When does the well e^(−2r) (1 − 2e^(−r))² first bind in the s wave? Pointwise and averaged bounds

Take H = −∇² − g v(r) (ħ = 1, mass ½) in the continuum in three dimensions, with v(r) = e^(−2r) (1 − 2e^(−r))². Bound states with ℓ = 0 appear at g = g₁, g₂, …. Write the radial function at zero energy as f/r, and bound g₁ by iterating from f₀ = 1 − e^(−r). Compare the start 1 − e^(−3r), and the case of v multiplied by e^(−r).

Bounds are rounded outwards (lower ones down, upper ones up), and Temple's parameter ρ is rounded down. Errors and gaps come from the printed numbers.

Let h = Gf be the bounded solution of −h″ = v f with h(0) = 0. G has a positive kernel and eigenvalues 1/gⱼ, so g₁ lies between the extremes of f/Gf for any positive f (Collatz–Wielandt). Put fₙ₊₁ = Gfₙ.

v f₀ = e^(−2r) − 5e^(−3r) + 8e^(−4r) − 4e^(−5r)
f₁ = 31/900 − e^(−2r)/4 + 5e^(−3r)/9 − e^(−4r)/2 + 4e^(−5r)/25
f₀/f₁ has an interior minimum just above 27.7 at r ≈ 2.3, and has an interior maximum just below 33.3 at r ≈ 0.59.
v f₁ = 31e^(−2r)/900 − 31e^(−3r)/225 − 101e^(−4r)/900 + 14e^(−5r)/9 − 67e^(−6r)/18 + 986e^(−7r)/225 − 66e^(−8r)/25 + 16e^(−9r)/25
f₂ = 7621/6350400 − 31e^(−2r)/3600 + 31e^(−3r)/2025 + 101e^(−4r)/14400 − 14e^(−5r)/225 + 67e^(−6r)/648 − 986e^(−7r)/11025 + 33e^(−8r)/800 − 16e^(−9r)/2025
f₁/f₂ has an interior minimum just above 28.7 at r ≈ 4.0, and has an interior maximum just below 29.65 at r ≈ 0.13. Then f₃ and f₄ are found in the same way, but not written out.

G is symmetric, so aᵢ₊ⱼ = ∫₀^∞ v fᵢ fⱼ dr depends only on i + j, and each aₖ/aₖ₊₁ is a Rayleigh quotient above g₁.
a₀ = 1/2 − 2 + 13/4 − 12/5 + 2/3 = 1/60 ≈ 0.01666667
a₁ = 31/54000 ≈ 0.0005740741, a₀/a₁ = 900/31 ≈ 29.03226
a₂ = 57853/2918916000 ≈ 0.00001982003, a₁/a₂ = 1675674/57853 ≈ 28.96434
a₃ ≈ 6.845726×10⁻⁷, a₂/a₃ ≈ 28.95241
a₄ ≈ 2.364721×10⁻⁸, a₃/a₄ ≈ 28.94940

Temple's inequality needs a number ρ ≤ g₂. Here Tr G = ∫ r v dr = 1/18 ≈ 0.055556, so g₁ ≤ a₁/a₂ ≤ 28.97 gives g₂ ≥ 1/(1/18 − 1/28.97) ≥ 47.5. With ρ = 47.5, g₁ ≥ (ρaₖ₊₁ − aₖ)/(ρaₖ₊₂ − aₖ₊₁) if the numerator is positive, and k = 0 gives about 0.0106019/0.000367377. The row for fₙ gives the extremes of fₙ₋₁/fₙ, and then Temple's lower and Rayleigh's upper bound from the unrounded moments up to a₂ₙ, each pair with its relative gap.

iterate | least ratio | greatest | gap/g₁ | Temple | Rayleigh | gap/g₁
f₁ | 27.7 | 33.3 | 19% | 28.858 | 28.965 | 0.37%
f₂ | 28.70 | 29.65 | 3.3% | 28.9447 | 28.9495 | 0.017%
f₃ | 28.884 | 29.22 | 1.2% | 28.94793 | 28.94832 | 0.0013%
f₄ | 28.930 | 29.032 | 0.35% | 28.948189 | 28.9482215 | 0.00011%

A validated node count gives 28.94821295 < g₁ < 28.94821297, and g₂ ≈ 99.18. Measured from the middle of that interval, the last step divided the least ratio's error by 3.5 and Rayleigh's by 13. Knowing g₂ ≥ 99.1 would raise Temple's bound at f₂ to 28.948158, and cut its error from 0.012% to 0.00019%.

Starting instead from f₀ = 1 − e^(−3r):
v f₀ = e^(−2r) − 4e^(−3r) + 4e^(−4r) − e^(−5r) + 4e^(−6r) − 4e^(−7r)
f₁ = 331/7350 − e^(−2r)/4 + 4e^(−3r)/9 − e^(−4r)/4 + e^(−5r)/25 − e^(−6r)/9 + 4e^(−7r)/49
f₀/f₁ has its minimum 1/(331/7350) = 7350/331 ≈ 22.205 at r = ∞, and has its maximum, from the slopes, 3/(13/210) = 630/13 ≈ 48.462 at r = 0. Then f₂ is found in the same way, but not written out.
a₀ = 1/2 − 4/3 + 1 − 2/5 + 4/3 − 8/7 + 1/8 − 4/9 + 2/5 = 19/504 ≈ 0.03769841
a₁ ≈ 0.001181085, a₀/a₁ = 299549250/9384827 ≈ 31.91846
a₂ ≈ 0.00003960686, a₁/a₂ ≈ 29.82021
So a₁/a₂ gives g₁ ≤ 29.83, an error of 3.0% instead of 0.058%, and f₁/f₂ lies between 27.2 and 35.8, a gap of 30% instead of 3.3%.

For v multiplied by e^(−r), from f₀ = 1 − e^(−r):
v f₀ = e^(−3r) − 5e^(−4r) + 8e^(−5r) − 4e^(−6r)
f₁ = 3/400 − e^(−3r)/9 + 5e^(−4r)/16 − 8e^(−5r)/25 + e^(−6r)/9
f₀/f₁ has an interior minimum just above 59.5 at r ≈ 0.029, and has its maximum 1/(3/400) = 400/3 ≈ 133.33 at r = ∞. Then f₂ is found in the same way, but not written out.
a₀ = 1/3 − 3/2 + 13/5 − 2 + 4/7 = 1/210 ≈ 0.004761905
a₁ = 5377/99792000 ≈ 0.00005388207, a₀/a₁ = 475200/5377 ≈ 88.37642
a₂ ≈ 6.4756524×10⁻⁷, a₁/a₂ = 41134050/494357 ≈ 83.20718
a₃ ≈ 7.9438572×10⁻⁹, a₂/a₃ ≈ 81.51773
a₄ ≈ 9.8100499×10⁻¹¹, a₃/a₄ ≈ 80.97673
Tr G = 19/900 ≈ 0.021111 and g₁ ≤ a₁/a₂ ≤ 83.21 allow ρ = 109. Temple's quotient at f₂ is about (2.18315×10⁻⁷)/(2.74910×10⁻⁹), so the moments give 79.4 ≤ g₁ ≤ 80.98, while f₁/f₂ lies between 73.3 and 95.0. These gaps are 2.0% and 27% of the node count's g₁ ≈ 80.73.